Order of two Bloch levels at k = (1/2, 1/2, 1/2) in a body-centred tetragonal lattice with space group I4/mmm

A particle in the infinite continuum has H = −∇² + V, with

V = −4 C₁
C₁ = cos 2x cos y cos z + cos x cos 2y cos z

The coordinates are the phases bᵢ·r of the conventional cell's reciprocal basis, so ∇² = ∂x² + ∂y² + 0.75∂z², with energies in units of ħ²b₁²/2m. Reciprocal vectors G = (h, j, l) have integer entries with h + j + l even, and |G|² = h² + j² + 0.75l².

At Bloch vectors ±k, with k = (1/2, 1/2, 1/2), sector A is even under (x, y, z) → (−x, y, z), and odd under (x, −y, z) and (x, −y, −z). Sector B is even under (−y, −x, z) and (y, x, −z), and odd under (−x, y, z). Bound their lowest levels, E_A and E_B, and Δ = E_B − E_A.

Bounds are rounded outwards (lower ones down, upper ones up), and each term in a sum's upper bound is rounded up. Percentages, and bounds on Δ for this V, come from the printed numbers.

Term by term, V ≥ v = −(4×2) = −8.

Sector A has symmetrized waves of kinetic energy 0.6875, 2.1875, 2.6875, …, of which 13 are needed.

function | kinetic energy t | mean square
f₁ = cos(x/2) sin(y/2) cos(z/2) | 0.6875 | 1/8
f₂ = cos(3x/2) sin(y/2) cos(z/2) | 2.6875 | 1/8
f₃ = cos(x/2) sin(3y/2) cos(z/2) | 2.6875 | 1/8
f₄ = cos(3x/2) sin(y/2) cos(3z/2) | 4.1875 | 1/8
f₅ = cos(x/2) sin(3y/2) cos(3z/2) | 4.1875 | 1/8
f₆ = cos(5x/2) sin(y/2) cos(z/2) | 6.6875 | 1/8
f₇ = cos(x/2) sin(5y/2) cos(z/2) | 6.6875 | 1/8
f₈ = cos(5x/2) sin(y/2) cos(3z/2) | 8.1875 | 1/8
f₉ = cos(x/2) sin(5y/2) cos(3z/2) | 8.1875 | 1/8
f₁₀ = cos(5x/2) sin(3y/2) cos(z/2) | 8.6875 | 1/8
f₁₁ = cos(3x/2) sin(5y/2) cos(z/2) | 8.6875 | 1/8
f₁₂ = cos(5x/2) sin(3y/2) cos(3z/2) | 10.1875 | 1/8
f₁₃ = cos(3x/2) sin(5y/2) cos(3z/2) | 10.1875 | 1/8

C₁f₁ = −(1/8) f₂ − (1/8) f₃ − (1/8) f₄ − (1/8) f₅ − (1/8) f₆ + (1/8) f₇ − (1/8) f₈ + (1/8) f₉ + (1/8) f₁₀ + (1/8) f₁₁ + (1/8) f₁₂ + (1/8) f₁₃
Vf₁ = 0.5 f₂ + 0.5 f₃ + 0.5 f₄ + 0.5 f₅ + 0.5 f₆ − 0.5 f₇ + 0.5 f₈ − 0.5 f₉ − 0.5 f₁₀ − 0.5 f₁₁ − 0.5 f₁₂ − 0.5 f₁₃

So f₁ has energy θ = 0.6875, and squared couplings (after normalization) w₂ = 0.5² = 0.25, w₃ = 0.5² = 0.25, w₄ = 0.5² = 0.25, w₅ = 0.5² = 0.25, w₆ = 0.5² = 0.25, w₇ = 0.5² = 0.25, w₈ = 0.5² = 0.25, w₉ = 0.5² = 0.25, w₁₀ = 0.5² = 0.25, w₁₁ = 0.5² = 0.25, w₁₂ = 0.5² = 0.25 and w₁₃ = 0.5² = 0.25. W = V − v is nonnegative with mean 8 in f₁, so Cauchy–Schwarz gives W ≥ |Wf₁⟩⟨Wf₁|/⟨f₁, Wf₁⟩ (Aronszajn). This rank-one term lifts the lowest level of −∇² + v from −7.3125 to at least E, for any E between that and the next level, −5.8125, at which Σ w/(t + v − E) ≤ 8²/(E + 7.3125) − 8. At E = −5.82 the left side is 0.5/0.5075 + 0.5/2.0075 + 0.5/4.5075 + 0.5/6.0075 + 0.5/6.5075 + 0.5/8.0075 ≤ 0.986 + 0.250 + 0.111 + 0.084 + 0.077 + 0.063 = 1.571 and the right is at least 34.881, so E_A ≥ −5.82. V averages 0 in f₂, so f₁ + u f₂ has energy (0.6875 + u + 2.6875 u²)/(1 + u²), and u = −0.24 gives E_A ≤ 0.57.

Sector B starts at t = 0.6875, 2.1875, 2.6875, …, of which nine are needed.

function | t | mean square
g₁ = sin(x/2) sin(y/2) cos(z/2) | 0.6875 | 1/8
g₂ = sin(3x/2) sin(y/2) cos(z/2) + sin(x/2) sin(3y/2) cos(z/2) | 2.6875 | 1/4
g₃ = sin(3x/2) sin(y/2) cos(3z/2) + sin(x/2) sin(3y/2) cos(3z/2) | 4.1875 | 1/4
g₄ = sin(3x/2) sin(3y/2) cos(z/2) | 4.6875 | 1/8
g₅ = sin(3x/2) sin(3y/2) cos(3z/2) | 6.1875 | 1/8
g₆ = sin(5x/2) sin(y/2) cos(z/2) + sin(x/2) sin(5y/2) cos(z/2) | 6.6875 | 1/4
g₇ = sin(5x/2) sin(y/2) cos(3z/2) + sin(x/2) sin(5y/2) cos(3z/2) | 8.1875 | 1/4
g₈ = sin(5x/2) sin(3y/2) cos(z/2) + sin(3x/2) sin(5y/2) cos(z/2) | 8.6875 | 1/4
g₉ = sin(5x/2) sin(3y/2) cos(3z/2) + sin(3x/2) sin(5y/2) cos(3z/2) | 10.1875 | 1/4

C₁g₁ = (1/8) g₂ + (1/8) g₃ − (1/4) g₄ − (1/4) g₅ − (1/8) g₆ − (1/8) g₇ + (1/8) g₈ + (1/8) g₉
Vg₁ = −0.5 g₂ − 0.5 g₃ + g₄ + g₅ + 0.5 g₆ + 0.5 g₇ − 0.5 g₈ − 0.5 g₉

Here θ = 0.6875, and w₂ = 0.5²×2 = 0.5, w₃ = 0.5²×2 = 0.5, w₄ = 1² = 1, w₅ = 1² = 1, w₆ = 0.5²×2 = 0.5, w₇ = 0.5²×2 = 0.5, w₈ = 0.5²×2 = 0.5 and w₉ = 0.5²×2 = 0.5. Now W has mean 8, and E = −5.82 lies between −7.3125 and −5.8125. The sum is 0.5/0.5075 + 0.5/2.0075 + 1/2.5075 + 1/4.0075 + 0.5/4.5075 + 0.5/6.0075 + 0.5/6.5075 + 0.5/8.0075 ≤ 0.986 + 0.250 + 0.399 + 0.250 + 0.111 + 0.084 + 0.077 + 0.063 = 2.220, against 8²/1.4925 − 8 ≥ 34.881, so E_B ≥ −5.82. V averages 1 in g₂, so g₁ + u g₂ has energy (0.6875 − 2 u + 7.375 u²)/(1 + 2 u²), and u = 0.16 gives E_B ≤ 0.53.

So far −6.39 ≤ Δ ≤ 6.35, which leaves the order open. Now let P project on a sector's n functions of least kinetic energy, listed above or not. Ritz's upper bound ignores the rest. Schur's lower bound keeps the couplings to them, but lowers V to −8 among them. Aronszajn's lowers W = V + 8 ≥ 0 to WP(PWP)⁻¹PW, and also bounds the second level, which Temple's inequality needs.

sector | n | Ritz (upper) | Schur | Aronszajn | Temple | (upper − best lower)/splitting | time
A | 1 | 0.69 | −5.82 | −5.82 | no bound | 4993% | 4 ms
A | 4 | 0.44 | −3.94 | −3.87 | no bound | 3306% | 4 ms
A | 9 | 0.32 | −2.04 | −1.72 | no bound | 1565% | 5 ms
A | 21 | 0.031 | −0.045 | −0.039 | −0.291 | 54% | 6 ms
A | 48 | 0.0076 | −0.0018 | −0.0015 | −0.0787 | 7.0% | 10 ms
A | 106 | 0.00180 | 0.00167 | 0.00167 | −0.00040 | 0.10% | 28 ms
A | 235 | 0.00170112 | 0.00170037 | 0.00170038 | 0.00167729 | 0.00057% | 0.1 s
B | 1 | 0.69 | −5.82 | −5.82 | no bound | 4993% | 4 ms
B | 3 | 0.52 | −4.14 | −3.89 | no bound | 3382% | 5 ms
B | 7 | 0.04 | −1.88 | −1.53 | no bound | 1204% | 4 ms
B | 16 | −0.086 | −0.194 | −0.183 | −0.703 | 74% | 6 ms
B | 38 | −0.1267 | −0.1296 | −0.1295 | −0.1653 | 2.1% | 8 ms
B | 84 | −0.128643 | −0.128693 | −0.128693 | −0.129974 | 0.038% | 20 ms
B | 185 | −0.12868288 | −0.12868295 | −0.12868295 | −0.12868598 | 5.4×10⁻⁵% | 67 ms

Hence −0.13038407 ≤ Δ ≤ −0.13038326, and B is lower. Among all the levels at this k (uncertified), E_A is shared by bands 3 and 4 and E_B is band 2.

First-order perturbation theory gives Δ = 0, missing the splitting. Second order gives 0.6875 − 0.5/2 − 0.5/3.5 − 0.5/6 − 0.5/7.5 − 0.5/8 − 0.5/9.5 ≈ 0.0295 for A, which is provably too high, by about 21% of |Δ|. For B it gives 0.6875 − 0.5/2 − 0.5/3.5 − 1/4 − 1/5.5 − 0.5/6 − 0.5/7.5 − 0.5/8 − 0.5/9.5 ≈ −0.4023, which is provably too low, by about 210% of |Δ|.

With λV in place of V, the two unrounded second-order sums predict Δ ≈ −0.4318 λ².

λ | predicted | certified Δ
−1 | −0.432 | [−1.16, −1.15]
0.25 | −0.0270 | [−0.0198, −0.0197]
0.5 | −0.108 | [−0.0590, −0.0589]
1 | −0.432 | [−0.131, −0.130]
2 | −1.73 | [−0.184, −0.183]
4 | −6.91 | [−3.78, −3.77]